Casimir bounds for Fe₅Ni₅ as a polyhedron of 5 triangles, 2 quadrilaterals, 1 pentagon and 1 hexagon

Sites 1, 3, 5, 7, 10 are Fe³⁺ (s = 5/2); sites 2, 4, 6, 8, 9 are Ni²⁺ (s = 1). H = Σ J Sᵢ·Sⱼ over 17 bonds (model values, cm⁻¹):
J = 60 on 1–10, 7–10
J = 40 on 1–2, 1–9, 2–3, 3–4, 3–9, 4–5, 5–6, 5–8, 6–7, 7–8, 8–10, 9–10
J = 12 on 2–4, 4–6, 8–9
Bound E₀, the lowest of its 1,889,568 energies, by splitting H into solvable pieces.

Bounds are rounded outwards (lower ones down, upper ones up). Gaps, the slack and its shares come from the printed numbers.

If H is a sum of pieces, E₀ is at least the sum of their lowest eigenvalues. S(A) sums the spins on the sites A, so S(A)² = Σ s(s+1) + 2Σ Sᵢ·Sⱼ. Two such spins of sizes a and b, coupled to c (written a ⊗ b → c), have S(A)·S(B) = [c(c+1) − a(a+1) − b(b+1)]/2. Images are under (1 7)(2 6)(3 5)(8 9).

Minimizing each bond, E₀ ≥ −12×40×1×(5/2 + 1) − 2×60×(5/2)×(5/2 + 1) − 3×12×1×(1 + 1) = −2802. That would need S₁₀·S(1,7,8,9) = −2×8.75 − 2×3.5 = −24.5, below its minimum −20.

A star is a site with some of its neighbours. A linear program shares the couplings among stars:
  12 S₄·S(2,3,5,6) ≥ −12×1×(7 + 1) = −96
  6 S₈·S(5,7,9,10) ≥ −6×1×(17/2 + 1) = −57; likewise S₉·S(1,3,8,10)
  34 S₈·S(5,7,10) ≥ −34×1×(15/2 + 1) = −289; likewise S₉·S(1,3,10)
  40 S₂·S(1,3) ≥ −40×1×(5 + 1) = −240; likewise S₆·S(5,7)
  28 S₄·S(3,5) ≥ −28×1×(5 + 1) = −168
  60 S₁₀·S(1,7) ≥ −60×(5/2)×(5 + 1) = −900
Pairs in several pieces get their full J: 34 + 6 = 40 on 1–9, 3–9, 8–10; 28 + 12 = 40 on 3–4; 2×6 = 12 on 8–9 (and pairs equivalent by symmetry). So E₀ ≥ −96 − 2×57 − 2×289 − 2×240 − 168 − 900 = −2336. No weights do better: ⟨Sᵢ·Sⱼ⟩ = −2.5 on 1–2, 1–9, 6–7, 7–8, 8–10, 9–10; −7.5 on 1–10, 7–10; −3.5 on 2–3, 3–9, 5–6, 5–8; −1 on 2–4, 4–6, 8–9; −3 on 3–4, 4–5 obeys all such inequalities at this energy. But it makes S(1,9,10)² = 19.5 + 2×(−2×2.5 − 7.5) = −5.5, below its minimum 0.

Adding triangles:
  20 S(1,9,10)² ≥ 0; likewise S(7,8,10)²
  28 S₂·S(1,3) ≥ −28×1×(5 + 1) = −168; likewise S₆·S(5,7)
  6 S(2,3,4)² ≥ 6×(1/2)×(3/2) = 4.5; likewise S(4,5,6)²
  28 S₄·S(3,5) ≥ −28×1×(5 + 1) = −168
  6 S₈·S(5,9) ≥ −6×1×(7/2 + 1) = −27; likewise S₉·S(3,8)
  20 S₁₀·S(1,7) ≥ −20×(5/2)×(5 + 1) = −300
  12 S₁·S₂ ≥ −12×1×(5/2 + 1) = −42; likewise S₆·S₇
  34 S₃·S₉ ≥ −34×1×(5/2 + 1) = −119; likewise S₅·S₈
Pairs in several pieces get their full J: 28 + 12 = 40 on 1–2, 2–3, 3–4; 40 + 20 = 60 on 1–10; 34 + 6 = 40 on 3–9; 2×6 = 12 on 8–9 (and pairs equivalent by symmetry). Subtract the squares' s(s+1) terms, 92×8.75 + 64×2 = 933. So E₀ ≥ −2×168 + 2×4.5 − 168 − 2×27 − 300 − 2×42 − 2×119 − 933 = −2104. Bicliques such as S(1,3)·S(2,9) gain nothing.

Any state's mean energy bounds E₀ from above. A collinear state with 2, 4, 6, 8, 9, 10 down frustrates 2–4, 4–6, 8–9, 8–10, 9–10 and gives −2×375 − 10×100 + 3×12 + 2×100 = −1514. In a coupled state Sᵢ acts as gᵢS(A) (projection theorem), with g = 1 at first. Joining A to B adds the energy K times the product S(A)·S(B), where K = Σ J gᵢgⱼ over the bonds between them:
  Align S(1,7) to 5: g = 1/2.
  Align S(2,9) to 2: g = 1/2.
  Align S(4,6,8) to 3: g = 1/3, inner bonds 12×1 = 12.
  S(1,7) with S₁₀, 5 ⊗ 5/2 → 5/2: product (8.75 − 30 − 8.75)/2 = −15, K = 2×60×(1/2) = 60, energy −900; g scales by (30 − 15)/8.75 = 12/7 and −5/7.
  S(1,7,10) with S₃, 5/2 ⊗ 5/2 → 5: product (30 − 8.75 − 8.75)/2 = 6.25, K = 0, energy 0; g scales by 1/2 and 1/2.
  S(1,3,7,10) with S(2,9), 5 ⊗ 2 → 3: product (12 − 30 − 6)/2 = −12, K = 2×40×(3/7)×(1/2) + 2×40×(1/2)×(1/2) + 40×(−5/14)×(1/2) = 30, energy −360; g scales by (30 − 12)/12 = 3/2 and −1/2.
  S(1,2,3,7,9,10) with S₅, 3 ⊗ 5/2 → 11/2: product (35.75 − 12 − 8.75)/2 = 7.5, K = 0, energy 0; g scales by (12 + 7.5)/35.75 = 6/11 and 5/11.
  S(1,2,3,5,7,9,10) with S(4,6,8), 11/2 ⊗ 3 → 5/2: product (8.75 − 35.75 − 12)/2 = −19.5, K = 2×12×(−3/22)×(1/3) + 40×(1/3)×(9/22) + 3×40×(1/3)×(5/11) + 2×40×(1/3)×(27/77) + 40×(−45/154)×(1/3) = 28, energy −546.
So E₀ ≤ 12 − 900 − 360 − 546 = −1794, with S = 5/2.

method | certified E₀ | relative gap to −1860.7
17 bonds | ≥ −2802.0 | 51%
+ 68 stars | ≥ −2336.0 | 26%
+ 5 triangles | ≥ −2104.0 | 13%
+ 4 bicliques | ≥ −2104.0 | 13%
+ mixtures of S(A)², S(B)², S(A)·S(B) (1 s) | ≥ −1921.0 | 3.2%
SDP, ⟨O†O⟩ ≥ 0 for O linear in the spins (25 moments, <0.1 s) | ≥ −2320.7 | 25%
SDP, O quadratic (560 moments, 0.5 s) | ≥ −1872.4 | 0.63%
collinear | ≤ −1514.0 | 19%
coupled | ≤ −1794.0 | 3.6%
matrix-product state (80 multiplets kept, S = 5/2, 2 s) | ≤ −1860.7 | 0

Uncertified ⟨Sᵢ·Sⱼ⟩, averaged over images, in the matrix-product state (coupled state in brackets): −2.77 (−2.43) on 1–2, −2.23 (−2.43) on 1–9, −7.36 (−7.50) on 1–10, −2.91 (−2.98) on 2–3, 0.84 (0.94) on 2–4, −2.83 (−2.81) on 3–4, −3.30 (−2.98) on 3–9, 0.50 (0.89) on 8–9, 1.48 (2.02) on 8–10. The last split's slack, −1860.7 + 2104 = 243.3, divides among its pieces by how far their means in that state (from unrounded correlations) exceed their minima:
piece | mean | minimum | share with images
20 S(1,9,10)² | 66 | 0 | 54%
6 S(2,3,4)² | 17.7 | 4.5 | 11%
6 S₈·S(5,9) | −17 | −27 | 8%
28 S₂·S(1,3) | −159.0 | −168 | 7%
12 S₁·S₂ | −33.2 | −42 | 7%
34 S₃·S₉ | −112.1 | −119 | 6%
28 S₄·S(3,5) | −158.5 | −168 | 4%
20 S₁₀·S(1,7) | −294.2 | −300 | 2%
Rounding makes the shares total 99%.